Local energies for two electrons on a sawtooth ring of three triangles

The bonds ⟨ij⟩ are 1–2, 1–3, 1–5, 1–6, 2–3, 3–4, 3–5, 4–5, 5–6. An up and a down electron hop with amplitude −t, and have energy U on the same site and V on bonded sites. Enclose the lowest eigenvalue E₀ for
  (a) t = 3; U = −2; V = 1
  (b) t = 3; U = 6; V = −1
  (c) t = 1; U = 2; V = 2

Bounds are rounded outwards (lower ones down, upper ones up). Percentages come from the rounded numbers as printed.

(a) Let ψ depend on the particles' sites, in the order named. No off-diagonal element is positive, so by Perron–Frobenius some ground state is nonnegative and has every symmetry. Up to the site permutations (1 3 5)(2 4 6) and (1 3)(4 6), and exchanging the electrons, the amplitudes (with their weights) are ψ₁ on [1,1] (3), ψ₂ on [1,2] (12), ψ₃ on [1,3] (6), ψ₄ on [1,4] (6), ψ₅ on [2,2] (3), ψ₆ on [2,4] (6). The weight w counts the configurations that share an amplitude. H is symmetric for the squared norm Σ wψ², and ⟨H⟩ = Σ wψ(Hψ)/Σ wψ². On the amplitudes, H acts as
  (Hψ)₁ = −2ψ₁ − 12ψ₂ − 12ψ₃
  (Hψ)₂ = −3ψ₁ − 2ψ₂ − 3ψ₃ − 3ψ₄ − 3ψ₅ − 3ψ₆
  (Hψ)₃ = −6ψ₁ − 6ψ₂ − 5ψ₃ − 6ψ₄
  (Hψ)₄ = −6ψ₂ − 6ψ₃ − 6ψ₆
  (Hψ)₅ = −12ψ₂ − 2ψ₅
  (Hψ)₆ = −6ψ₂ − 6ψ₄
The row sums are −26, −17, −23, −18, −14, −12, so E₀ ≥ −26 (Gershgorin).

For any positive ψ, the lowest level is a weighted average of the entry-by-entry ratios Hψ/ψ, as the overlap of ψ with that nonnegative ground state shows. So the least ratio is a lower bound (Barta), while ⟨H⟩ is an upper bound. ψ = (6, 3, 5, 3, 2, 2) gives Hψ = (−108, −60, −97, −60, −40, −36), with ratios −18, −20, −19.4, −20, −20, −18. The least gives E₀ ≥ −20, and ⟨H⟩ = (−1944 − 2160 − 2910 − 1080 − 240 − 432)/(108 + 108 + 150 + 54 + 12 + 24) = −1461/76 ≤ −19.2236.

ψ = (16, 9, 14, 9, 7, 6) gives Hψ = (−308, −174, −274, −174, −122, −108), with ratios of about −19.25, −19.33, −19.57, −19.33, −17.43, −18. The least gives E₀ ≥ −137/7 ≥ −19.5715, and ⟨H⟩ = (−14784 − 18792 − 23016 − 9396 − 2562 − 3888)/(768 + 972 + 1176 + 486 + 147 + 216) ≤ −19.2398.

ψ = (89, 49, 79, 50, 34, 31) gives Hψ = (−1714, −947, −1523, −954, −656, −594), with ratios of about −19.26, −19.33, −19.28, −19.08, −19.29, −19.16. The least gives E₀ ≥ −947/49 ≥ −19.3266, and ⟨H⟩ = (−457638 − 556836 − 721902 − 286200 − 66912 − 110484)/(23763 + 28812 + 37446 + 15000 + 3468 + 5766) ≤ −19.2549.

Hence −19.3266 ≤ E₀ ≤ −19.2549, a gap of 0.42% of the trial energy's depth below the best unsymmetrized configuration (at −2). Numerically (uncertified) E₀ ≈ −19.2553, so the lower bound has over 99% of the slack.

(b) Now
  (Hψ)₁ = 6ψ₁ − 12ψ₂ − 12ψ₃
  (Hψ)₂ = −3ψ₁ − 4ψ₂ − 3ψ₃ − 3ψ₄ − 3ψ₅ − 3ψ₆
  (Hψ)₃ = −6ψ₁ − 6ψ₂ − 7ψ₃ − 6ψ₄
  (Hψ)₄ = −6ψ₂ − 6ψ₃ − 6ψ₆
  (Hψ)₅ = −12ψ₂ + 6ψ₅
  (Hψ)₆ = −6ψ₂ − 6ψ₄
The row sums are −18, −19, −25, −18, −6, −12, so E₀ ≥ −25.

ψ = (4, 3, 5, 3, 2, 2) gives Hψ = (−72, −60, −95, −60, −24, −36), with ratios −18, −20, −19, −20, −12, −18. The least gives E₀ ≥ −20, and ⟨H⟩ = (−864 − 2160 − 2850 − 1080 − 144 − 432)/(48 + 108 + 150 + 54 + 12 + 24) = −1255/66 ≤ −19.0151.

ψ = (11, 9, 14, 9, 5, 6) gives Hψ = (−210, −171, −272, −174, −78, −108), with ratios of about −19.09, −19, −19.43, −19.33, −15.6, −18. The least gives E₀ ≥ −136/7 ≥ −19.4286, and ⟨H⟩ = (−6930 − 18468 − 22848 − 9396 − 1170 − 3888)/(363 + 972 + 1176 + 486 + 75 + 216) = −5225/274 ≤ −19.0693.

ψ = (65, 52, 84, 53, 25, 33) gives Hψ = (−1242, −988, −1608, −1014, −474, −630), with ratios of about −19.11, −19, −19.14, −19.13, −18.96, −19.09. The least gives E₀ ≥ −134/7 ≥ −19.1429, and ⟨H⟩ = (−242190 − 616512 − 810432 − 322452 − 35550 − 124740)/(12675 + 32448 + 42336 + 16854 + 1875 + 6534) ≤ −19.0901.

Hence −19.1429 ≤ E₀ ≤ −19.0901, a gap of 0.29% of the trial energy's depth below the best unsymmetrized configuration (at −1). Numerically E₀ ≈ −19.0904, so the lower bound has over 99% of the slack.

(c) Now
  (Hψ)₁ = 2ψ₁ − 4ψ₂ − 4ψ₃
  (Hψ)₂ = −ψ₁ + ψ₂ − ψ₃ − ψ₄ − ψ₅ − ψ₆
  (Hψ)₃ = −2ψ₁ − 2ψ₂ − 2ψ₄
  (Hψ)₄ = −2ψ₂ − 2ψ₃ − 2ψ₆
  (Hψ)₅ = −4ψ₂ + 2ψ₅
  (Hψ)₆ = −2ψ₂ − 2ψ₄
The row sums are −6, −4, −6, −6, −2, −4, so E₀ ≥ −6.

ψ = (6, 4, 6, 6, 3, 4) gives Hψ = (−28, −21, −32, −28, −10, −20), with ratios of about −4.67, −5.25, −5.33, −4.67, −3.33, −5. The least gives E₀ ≥ −16/3 ≥ −5.3334, and ⟨H⟩ = (−504 − 1008 − 1152 − 1008 − 90 − 480)/(108 + 192 + 216 + 216 + 27 + 96) = −1414/285 ≤ −4.9614.

ψ = (18, 12, 19, 17, 7, 12) gives Hψ = (−88, −61, −94, −86, −34, −58), with ratios of about −4.89, −5.08, −4.95, −5.06, −4.86, −4.83. The least gives E₀ ≥ −61/12 ≥ −5.0834, and ⟨H⟩ = (−4752 − 8784 − 10716 − 8772 − 714 − 4176)/(972 + 1728 + 2166 + 1734 + 147 + 864) ≤ −4.9814.

ψ = (40, 27, 42, 38, 16, 26) gives Hψ = (−196, −135, −210, −190, −76, −130), with ratios −4.9, −5, −5, −5, −4.75, −5. The least gives E₀ ≥ −5, and ⟨H⟩ = (−23520 − 43740 − 52920 − 43320 − 3648 − 20280)/(4800 + 8748 + 10584 + 8664 + 768 + 4056) ≤ −4.9821.

Hence −5 ≤ E₀ ≤ −4.9821, a gap of 0.36% of the trial energy's depth below the best unsymmetrized configuration (at 0). Numerically E₀ ≈ −4.9825, so the lower bound has 98% of the slack.